Borromean windows of AABC and its parts, in hollow wells

Particles move in the three-dimensional continuum at zero total momentum, with H = Σkᵢpᵢ² + gΣxᵢⱼ v(rᵢⱼ), p = −i∇ and v(r) = −r exp(−r). Here k = ħ²/2m is 1 for A, 1 for B and 1/3 for C, and x is 0.8 for AA, 1 for AB, 0.67 for AC and 0 for BC. Like particles are bosons. For AAB, AAC, ABC and AABC, numbered as written, bound the critical g above which H has negative spectrum. Which can be bound while none of their parts is?

Bounds are rounded outwards (lower ones down, upper ones up), which can only narrow a proved window. The table's ratios come from the printed bounds, and are also rounded outwards.

Counting nodes at zero energy shows that p² + gv first binds at g₀ ∈ [0.67668, 0.67669]. So a pair binds at g₀(kᵢ + kⱼ)/x, which is in [1.6917, 1.6918] for AA, [1.3533, 1.3534] for AB and [1.3466, 1.3467] for AC.
If the kinetic energy T is at least Σaᵢⱼpᵢⱼ², with each pᵢⱼ conjugate to rᵢⱼ, then H ≥ 0 for g ≤ g₀ min(a/x). The naive shares (kᵢ + kⱼ)/(number of bodies − 1) drop each pair's overall motion, and Hall and Post's (kᵢ + kⱼ)(mᵢ + mⱼ)/Σm do not. Better still, take a simplex with squared edges Dᵢⱼ, put (Dⱼₗ − Dᵢₗ)/2Dᵢⱼ of each spectator's pₗ into pᵢⱼ, match T whenever pᵢ = −pⱼ and the rest vanish, and tune D until a is nearly proportional to x. Shares and their equations are exact rationals, used unrounded, and decimals of a/x are rounded down. In the other direction, a trial state has negative energy above g = ⟨T⟩/⟨−Σxv⟩.

AAB. For AA and AB, the naive a/x = (5/4, 1) gives 0.6766, and Hall and Post's (5/3, 4/3) gives 0.9022. Edges D₁₂ = 23 and D₁₃ = 21 give p₁₂ = (p₁ − p₂)/2 and p₁₃ = (p₁ − p₃)/2 − (1/21)p₂. Matching needs
a₁₂ + 0.5998 a₁₃ ≈ 2
(1/4) a₁₂ + 1.2046 a₁₃ ≈ 2
so T ≈ 1.147 p₁₂² + 1.422 (p₁₃² + p₂₃²). Now a/x ≥ (1.433, 1.422), and nothing binds up to 0.9622. A Gaussian with ⟨r²⟩ ≈ (34.6, 31.7) has ⟨T⟩ ≤ 0.2764 and ⟨Σxv⟩ ≤ −0.1944, so its energy is negative from g = 1.4219.

AAC. For AA and AC, the naive a/x = (5/4, 0.9950) gives 0.6732, and Hall and Post's (1, 1.592) gives 0.6766. Edges D₁₂ = 27 and D₁₃ = 20 give p₁₂ = (p₁ − p₂)/2 and p₁₃ = (p₁ − p₃)/2 − (7/40)p₂. Matching needs
a₁₂ + 0.9113 a₁₃ ≈ 2
(1/4) a₁₂ + 1.1056 a₁₃ ≈ 1.333
so T ≈ 1.135 p₁₂² + 0.9493 (p₁₃² + p₂₃²). Now a/x ≥ (1.418, 1.416), and nothing binds up to 0.9581. A Gaussian with ⟨r²⟩ ≈ (39.4, 29.9) has ⟨T⟩ ≤ 0.2080 and ⟨Σxv⟩ ≤ −0.1468, so its energy is negative from g = 1.4169.

ABC. For AB and AC, the naive a/x = (1, 0.9950) gives 0.6732, and Hall and Post's (4/5, 1.592) gives only 0.5413. Edges D₁₂ = 59, D₁₃ = 39 and D₂₃ = 65 give p₁₂ = (p₁ − p₂)/2 + (13/59)p₃, p₁₃ = (p₁ − p₃)/2 + (1/13)p₂ and p₂₃ = (p₂ − p₃)/2 − (2/13)p₁. Matching needs
a₁₂ + 0.1790 a₁₃ + 0.4275 a₂₃ ≈ 2
0.0782 a₁₂ + a₁₃ + 0.1198 a₂₃ ≈ 1.333
0.5189 a₁₂ + 0.3328 a₁₃ + a₂₃ ≈ 1.333
so T ≈ 1.781 p₁₂² + 1.193 p₁₃² + 0.01206 p₂₃². Now a/x ≥ (1.781, 1.779), and nothing binds up to 1.2038. A Gaussian with ⟨r²⟩ ≈ (35.5, 29.1, 42.8) has ⟨T⟩ ≤ 0.2058 and ⟨Σxv⟩ ≤ −0.1152, so its energy is negative from g = 1.7865.

AABC. For AA, AB and AC, the naive a/x = (5/6, 2/3, 0.6633) gives 0.4488, and Hall and Post's (5/6, 2/3, 1.326) gives 0.4511. Edges D₁₂ = 67, D₁₃ = 75, D₁₄ = 56 and D₃₄ = 75 give p₁₂ = (p₁ − p₂)/2, p₁₃ = (p₁ − p₃)/2 + (4/75)p₂ + (19/150)p₄, p₁₄ = (p₁ − p₄)/2 − (11/112)p₂ and p₃₄ = (p₃ − p₄)/2 − (19/150)(p₁ + p₂). Matching needs
a₁₂ + 0.3990 a₁₃ + 0.7157 a₁₄ ≈ 2
(1/4) a₁₂ + 1.3062 a₁₃ + 0.2596 a₁₄ + 0.3927 a₃₄ ≈ 2
(1/4) a₁₂ + 0.1448 a₁₃ + 1.1614 a₁₄ + 0.1394 a₃₄ ≈ 1.333
0.7854 a₁₃ + (1/2) a₁₄ + a₃₄ ≈ 1.333
so T ≈ 0.9576 p₁₂² + 1.189 (p₁₃² + p₂₃²) + 0.7934 (p₁₄² + p₂₄²) + 0.002412 p₃₄². Now a/x ≥ (1.196, 1.189, 1.184), and nothing binds up to 0.8011. A Gaussian with ⟨r²⟩ ≈ (33.2, 35.8, 28.7, 36.8) has ⟨T⟩ ≤ 0.3394 and ⟨Σxv⟩ ≤ −0.2856, so its energy is negative from g = 1.1884.

Sums of correlated Gaussians (their number and time in brackets) give upper bounds. The last column is the critical g relative to the g at which one of the cluster's pairs first binds, so it is at most 1.
cluster | critical g ≥ | ≤, small basis | ≤, large basis | ratio
AAB | 0.9622 | 1.1556 (8, 0.1 s) | 1.1482 (32, 1.2 s) | [0.710, 0.849]
AAC | 0.9581 | 1.1523 (8, 0.2 s) | 1.1433 (32, 1.4 s) | [0.711, 0.850]
ABC | 1.2038 | 1.3543 (8, 0.1 s) | 1.3231 (32, 0.6 s) | [0.893, 0.983]
AABC | 0.8011 | 1.0126 (10, 0.3 s) | 1.0041 (48, 6.6 s) | [0.594, 0.746]
AAB is bound with no bound part for 1.1482 < g ≤ 1.3533. AAC is bound with no bound part for 1.1433 < g ≤ 1.3466. ABC is bound with no bound part for 1.3231 < g ≤ 1.3466. AABC has negative spectrum before any pair does, but AAC is only excluded up to 0.9581, so which of them binds first is undecided.